Ising model on the compressed body-centred tetragonal lattice, with J₁, J₂, J₃, J₄, J₅ and J₆′

The infinite compressed body-centred tetragonal lattice consists of the integer points (x, y, z) with all three coordinates even or all odd, with metric R² = 2x² + 2y² + z². Each site has a spin σ = ±1, and H = Σ J σᵢσⱼ, counting each pair once, with couplings labelled by symmetry class.

class | R² | example | pairs per site
1 | 4 | (0,0,0) to (0,0,2) | 1
2 | 5 | (0,0,0) to (1,1,1) | 4
3 | 8 | (0,0,0) to (2,0,0) | 2
4 | 12 | (0,0,0) to (2,0,2) | 4
5 | 13 | (0,0,0) to (1,1,3) | 4
6′ | 16 | (0,0,0) to (0,0,4), Δz = ±4 | 1

Bound the ground-state energy per site, E₀, for (J₁, J₂, J₃, J₄, J₅, J₆′) = (4, 2, −2, 3, 3, 2), (2, 2, 1, 2, −1, 1), (3, −2, 2, 1, 1, 1), (5, 1, 3, 2, −2, 2) and (−6, 4, 2, −2, −3, 3).

With spatial averages C = ⟨σᵢσⱼ⟩, the energy per site is E = J₁C₁ + 4J₂C₂ + 2J₃C₃ + 4J₄C₄ + 4J₅C₅ + J₆′C₆′. An inequality that holds in every state of a small cluster can be averaged over all the cluster's symmetry images. That makes it a linear constraint on these moments in any configuration, periodic or not. Below, a, b, c, … are the values on a cluster's sites, in order, and brackets give the classes of their pairs. Each step adds a constraint that the last optimum violates, and minimizes E again. The steps were picked from a wider search, with the final certificate known.

For (4, 2, −2, 3, 3, 2), E = 4C₁ + 8C₂ − 4C₃ + 12C₄ + 12C₅ + 2C₆′. Term by term, E ≥ −42 at the moments (C₁, C₂, C₃, C₄, C₅, C₆′) = (−1, −1, 1, −1, −1, −1).
On the triangle a (0,0,−2), b (2,0,0), c (1,1,1) [bc in class 2; ab in 4; ac in 5], ⟨(a+b+c)²⟩ = 3 + 2C₂ + 2C₄ + 2C₅ ≥ 1, as the sum is odd, so L₁ = 1 + C₂ + C₄ + C₅ ≥ 0. It was −2 at the last optimum; now linear programming gives E ≥ −26 at (−1, 1, 1, −1, −1, −1).
On the straight row a (0,0,−2), b (0,0,0), c (0,0,2) [ab, bc in 1; ac in 6′], (a+b+c)² ≥ 1 gives L₂ = 1 + 2C₁ + C₆′ ≥ 0. It was −2; now E ≥ −22 at (−1, 1, 1, −1, −1, 1).
On (0,0,0), (1,1,1), (0,0,4) [ab in 2; bc in 5; ac in 6′], (b+c−a)² ≥ 1 gives L₃ = 1 − C₂ + C₅ − C₆′ ≥ 0. It was −2, but (0, 1, 1, −1, −1, −1) still reaches −22.
On (0,0,0), (2,0,0), (0,0,2) [ac in 1; ab in 3; bc in 4], (b+c−a)² ≥ 1 gives L₄ = 1 − C₁ − C₃ + C₄ ≥ 0. It was −1; now E ≥ −58/3 at (−1/3, 1/3, 1, −1/3, −1, −1/3).
The certificate is E + 58/3 = (28/3)L₁ + (10/3)L₂ + (4/3)L₃ + (8/3)L₄ + (4/3)(1 − C₃) + (4/3)(1 + C₅), in which no term is negative. From above, a search of periodic cells suggests σ = −1 only where z ≡ 0, 1, 2 mod 6 (6-site cell). Per cell 4 of 6, 8 of 24, 0 of 12, 16 of 24, 24 of 24 and 4 of 6 pairs are antiparallel, which matches the optimum, so E₀ = −58/3.
Relative to the ordering energy (a uniformly random configuration’s energy minus this one’s), 58/3, the gap went 117%, 34%, 14%, 14%, 0, and dropping one constraint reopens it to 97% (L₁), 34% (L₂), 14% (L₃) or 14% (L₄). For general couplings the multipliers are (J₁ + 8J₂ + 4J₄ − 2J₆′)/3 on L₁, (J₁ − 4J₂ + 4J₄ + J₆′)/3 on L₂, (J₁ − 4J₂ + 4J₄ − 2J₆′)/3 on L₃, (8J₄ + 2J₆′ − J₁ − 8J₂)/3 on L₄, (J₁ + 8J₂ − 6J₃ − 8J₄ − 2J₆′)/3 on (1 − C₃) and (12J₅ + 4J₆′ − 2J₁ − 4J₂ − 8J₄)/3 on (1 + C₅). Varying J₆′ alone, the proof holds for 1 ≤ J₆′ ≤ 4. Below 1 the structure is beaten by σ = −1 only where z ≡ 0, 1 mod 4 (4-site cell), with moments (−1, 0, 1, −1, 0, 1).

For (2, 2, 1, 2, −1, 1), E = 2C₁ + 8C₂ + 2C₃ + 8C₄ − 4C₅ + C₆′. With L₁ to L₄, E ≥ −23 at (−1, −1, −1, −1, 1, 1).
On (0,0,0), (1,1,1), (2,0,2) [ab, bc in 2; ac in 4], (a+b+c)² ≥ 1 gives L₅ = 1 + 2C₂ + C₄ ≥ 0. It was −2; now E ≥ −15 at (−1, 0, −1, −1, 1, 1).
On (0,0,0), (2,0,0), (1,1,3) [ab in 3; ac, bc in 5], (a+b−c)² ≥ 1 gives L₆ = 1 + C₃ − 2C₅ ≥ 0. It was −2; now E ≥ −11 at (−1, 0, −1, −1, 0, 1).
On the sites of L₄, (a+b+c)² ≥ 1 gives L₇ = 1 + C₁ + C₃ + C₄ ≥ 0. It was −2, but (−1, 0, 1, −1, 1, 1) still reaches −11.
On (0,0,−2), (0,0,0), (1,1,1) [ab in 1; bc in 2; ac in 5], (a+b−c)² ≥ 1 gives L₈ = 1 + C₁ − C₂ − C₅ ≥ 0. It was −1, but (−1/3, 0, 1/3, −1, 2/3, −1/3) still reaches −11.
On (0,0,−2), (2,0,0), (0,0,2) [ab, bc in 4; ac in 6′], (a+b+c)² ≥ 1 gives L₉ = 1 + 2C₄ + C₆′ ≥ 0. It was −4/3; now E ≥ −29/3 at (−1/3, 0, 1/3, −1, 2/3, 1).
On the sites of L₃, (a+b−c)² ≥ 1 gives L₁₀ = 1 + C₂ − C₅ − C₆′ ≥ 0. It was −2/3; now E ≥ −47/5 at (−3/5, −1/5, 1/5, −3/5, 3/5, 1/5).
On a (1,1,−1), b (0,0,0), c (2,0,0), d (0,0,2), e (2,0,2) [bd, ce in 1; ab, ac in 2; bc, de in 3; be, cd in 4; ad, ae in 5], ⟨(b+c+d+e−a)²⟩ = 5 + 4C₁ − 4C₂ + 4C₃ + 4C₄ − 4C₅ ≥ 1, so L₁₁ = 1 + C₁ − C₂ + C₃ + C₄ − C₅ ≥ 0. It was −2/5; now E ≥ −9 at (−1/2, −1/4, 1/2, −1/2, 3/4, 0).
On a (0,0,0), b (2,0,0), c (0,0,2), d (1,−1,3), e (1,1,3) [ac in 1; cd, ce in 2; ab, de in 3; bc in 4; ad, ae, bd, be in 5], ⟨(a+b+c−d−e)²⟩ = 5 + 2C₁ − 4C₂ + 4C₃ + 2C₄ − 8C₅ ≥ 1, so L₁₂ = 2 + C₁ − 2C₂ + 2C₃ + C₄ − 4C₅ ≥ 0. It was −1/2; now E ≥ −43/5 at (−3/5, −1/5, 3/5, −3/5, 3/5, 1/5).
The certificate is E + 43/5 = (1/5)L₂ + (26/5)L₅ + (2/5)L₈ + (4/5)L₉ + (2/5)L₁₁ + (4/5)L₁₂. Take σ = −1 only where 3x + 3y − 2z ≡ 0, 2, 6, 8, 14 mod 20 (10-site cell). Per cell 8 of 10, 24 of 40, 4 of 20, 32 of 40, 8 of 40 and 4 of 10 pairs are antiparallel, which matches the optimum, so E₀ = −43/5.
Relative to the ordering energy, 43/5, the gap went 167%, 74%, 28%, 28%, 28%, 12%, 9.3%, 4.7%, 0, and dropping one constraint reopens it to 4.7% (L₂), 59% (L₅), 12% (L₉), 1.3% (L₁₁) or 4.7% (L₁₂). Dropping just L₈ costs nothing. As C₃ = 3/5 + (3/10)L₂ − (1/5)L₅ − (7/5)L₈ − (3/10)L₉ + (3/5)L₁₁ + (1/5)L₁₂, any configuration within ε of E₀ has 3/5 − (7/2)ε ≤ C₃ ≤ 3/5 + (3/2)ε.

For (3, −2, 2, 1, 1, 1), E = 3C₁ − 8C₂ + 4C₃ + 4C₄ + 4C₅ + C₆′. With L₁ to L₁₂, E ≥ −17 at (0, 1, −1, 0, −1, −1).
On the sites of L₅, (a−b+c)² ≥ 1 gives L₁₃ = 1 − 2C₂ + C₄ ≥ 0. It was −1; now E ≥ −66/5 at (−1/5, 3/5, −1, 1/5, −1, −3/5).
On the sites of L₆, (a+b+c)² ≥ 1 gives L₁₄ = 1 + C₃ + 2C₅ ≥ 0. It was −2; now E ≥ −26/3 at (−1/3, 5/6, −2/3, 2/3, −1/6, −1/3).
On (0,0,0), (1,1,1), (0,0,2) [ac in 1; ab, bc in 2], (a−b+c)² ≥ 1 gives L₁₅ = 1 + C₁ − 2C₂ ≥ 0. It was −1; now E ≥ −25/3 at (0, 1/2, −2/3, 0, −1/6, −1).
On (0,0,0), (2,0,0), (1,1,1) [ac, bc in 2; ab in 3], (a+b−c)² ≥ 1 gives L₁₆ = 1 − 2C₂ + C₃ ≥ 0. It was −2/3; now E ≥ −8 at (−1/3, 1/3, −1/3, −1/3, −1/3, −1/3).
On a (0,0,0), b (2,0,0), c (1,1,1), d (0,0,2), e (2,0,2) [ad, be in 1; ac, bc, cd, ce in 2; ab, de in 3; ae, bd in 4], ⟨(a+b−c+d+e)²⟩ = 5 + 4C₁ − 8C₂ + 4C₃ + 4C₄ ≥ 1, so L₁₇ = 1 + C₁ − 2C₂ + C₃ + C₄ ≥ 0. It was −2/3; now E ≥ −7 at (0, 1/2, 0, 0, −1/2, −1).
On a (0,0,0), b (2,0,0), c (1,−1,1), d (1,1,1), e (0,0,2) [ae in 1; ac, ad, bc, bd, ce, de in 2; ab, cd in 3; be in 4], ⟨(a+b−c−d+e)²⟩ = 5 + 2C₁ − 12C₂ + 4C₃ + 2C₄ ≥ 1, so L₁₈ = 2 + C₁ − 6C₂ + 2C₃ + C₄ ≥ 0. It was −1; now E ≥ −20/3 at (−1/3, 1/3, 1/3, −1/3, −2/3, −1/3).
The certificate is E + 20/3 = (2/3)L₂ + (1/3)L₉ + (5/3)L₁₃ + 2L₁₄ + (4/3)L₁₇ + (1/3)L₁₈. Take σ = −1 only where x + y − 2z ≡ 0, 2, 4 mod 12 (6-site cell). Per cell 4 of 6, 8 of 24, 4 of 12, 16 of 24, 20 of 24 and 4 of 6 pairs are antiparallel, which matches the optimum, so E₀ = −20/3.
Relative to the ordering energy, 20/3, the gap went 155%, 98%, 30%, 25%, 20%, 5.0%, 0, and dropping one constraint reopens it to 5.0% (L₉), 0.91% (L₁₃), 35% (L₁₄), 8.0% (L₁₇) or 5.0% (L₁₈). Dropping just L₂ costs nothing. For general couplings the multipliers are (J₁ − J₂ − 2J₃ − 2J₄ + 2J₅ + J₆′)/3 on L₂, (J₂ + 2J₃ + 2J₄ + 2J₆′ − J₁ − 2J₅)/3 on L₉, (J₁ − 4J₂ − 8J₃ + 4J₄ + 8J₅ − 2J₆′)/3 on L₁₃, 2J₅ on L₁₄, (2J₁ + 4J₂ + 2J₃ + 8J₄ − 2J₅ − 4J₆′)/3 on L₁₇ and (2J₃ + 2J₆′ − J₁ − 2J₂ − 4J₄ − 2J₅)/3 on L₁₈. Varying J₃ alone, the proof holds for 3/2 ≤ J₃ ≤ 21/8. Above 21/8 the structure is beaten by σ = −1 only where 2x + 2y + z ≡ 0, 1, 3, 6 mod 8 (8-site cell), with moments (0, 0, −1, 0, 0, −1).

For (5, 1, 3, 2, −2, 2), E = 5C₁ + 4C₂ + 6C₃ + 8C₄ − 8C₅ + 2C₆′. With L₁ to L₁₈, E ≥ −11 at (−1/3, −1/3, −1/3, −1/3, 1/3, −1/3).
On the sites of L₁₇, ⟨(a+b+c+d+e)²⟩ = 5 + 4C₁ + 8C₂ + 4C₃ + 4C₄ ≥ 1, so L₁₉ = 1 + C₁ + 2C₂ + C₃ + C₄ ≥ 0. It was −2/3; now E ≥ −29/3 at (−1/3, −1/3, 1/3, −1/3, 2/3, −1/3).
The certificate is E + 29/3 = (2/3)L₂ + (5/3)L₅ + (2/3)L₆ + (4/3)L₉ + (5/3)L₁₂ + 2L₁₉. Take σ = −1 only where 3x + 3y + 2z ≡ 0, 2, 6 mod 12 (6-site cell). Per cell 4 of 6, 16 of 24, 4 of 12, 16 of 24, 4 of 24 and 4 of 6 pairs are antiparallel, which matches the optimum, so E₀ = −29/3.
Relative to the ordering energy, 29/3, the gap went 14%, 0, and dropping one constraint reopens it to 5.5% (L₂), 3.4% (L₅), 3.4% (L₆), 19% (L₉), 8.6% (L₁₂) or 14% (L₁₉). The simpler choice of σ = −1 only where z ≡ 0 mod 3 (3-site cell) has moments (−1/3, −1/3, 1, −1/3, 1, −1/3), so the certificate's nonzero term is L₁₉ = 2/3, and it lies 2·(2/3) = 4/3 above the lower bound.

For (−6, 4, 2, −2, −3, 3), E = −6C₁ + 16C₂ + 4C₃ − 8C₄ − 12C₅ + 3C₆′. With L₁ to L₁₉, E ≥ −41 at (1, −1, 1, 1, 1, −1).
On the sites of L₁, (b+c−a)² ≥ 1 gives L₂₀ = 1 + C₂ − C₄ − C₅ ≥ 0. It was −2; now E ≥ −79/3 at (1, −2/3, −1, 1/3, 0, −1).
On the sites of L₈, (b+c−a)² ≥ 1 gives L₂₁ = 1 − C₁ + C₂ − C₅ ≥ 0. It was −2/3; now E ≥ −22 at (1/2, −1/2, −1, 1/2, 0, −1).
On the sites of L₁₆, (a+b+c)² ≥ 1 gives L₂₂ = 1 + 2C₂ + C₃ ≥ 0. It was −1; now E ≥ −21 at (1, 0, −1, 1, 0, −1).
On the sites of L₂, (a−b+c)² ≥ 1 gives L₂₃ = 1 − 2C₁ + C₆′ ≥ 0. It was −2; now E ≥ −17 at (0, −1/2, 0, 0, 1/2, −1).
On a (0,0,−2), b (0,0,0), c (2,0,0), d (1,−1,1), e (1,1,1) [ab in 1; bd, be, cd, ce in 2; bc, de in 3; ac in 4; ad, ae in 5], ⟨(b+c+d+e−a)²⟩ = 5 − 2C₁ + 8C₂ + 4C₃ − 2C₄ − 4C₅ ≥ 1, so L₂₄ = 2 − C₁ + 4C₂ + 2C₃ − C₄ − 2C₅ ≥ 0. It was −1; now E ≥ −15 at (0, −1/2, 1/2, 0, 1/2, −1).
The certificate is E + 15 = L₉ + 8L₂₀ + 2L₂₃ + 2L₂₄. Take σ = −1 only where 3x − z ≡ 0, 2 mod 8 (4-site cell). Per cell 2 of 4, 12 of 16, 2 of 8, 8 of 16, 4 of 16 and 4 of 4 pairs are antiparallel, which matches the optimum, so E₀ = −15.
Relative to the ordering energy, 15, the gap went 173%, 76%, 47%, 40%, 13%, 0, and dropping one constraint reopens it to 40% (L₂₀), 13% (L₂₃) or 13% (L₂₄). Dropping just L₉ costs nothing. The simpler choice of σ = −1 only where x ≡ 0 mod 2 (2-site cell) has moments (1, −1, 1, 1, −1, 1), so the certificate's nonzero term is L₉ = 4, and it lies 4 above the lower bound.

The searches whose results were kept took 1 s.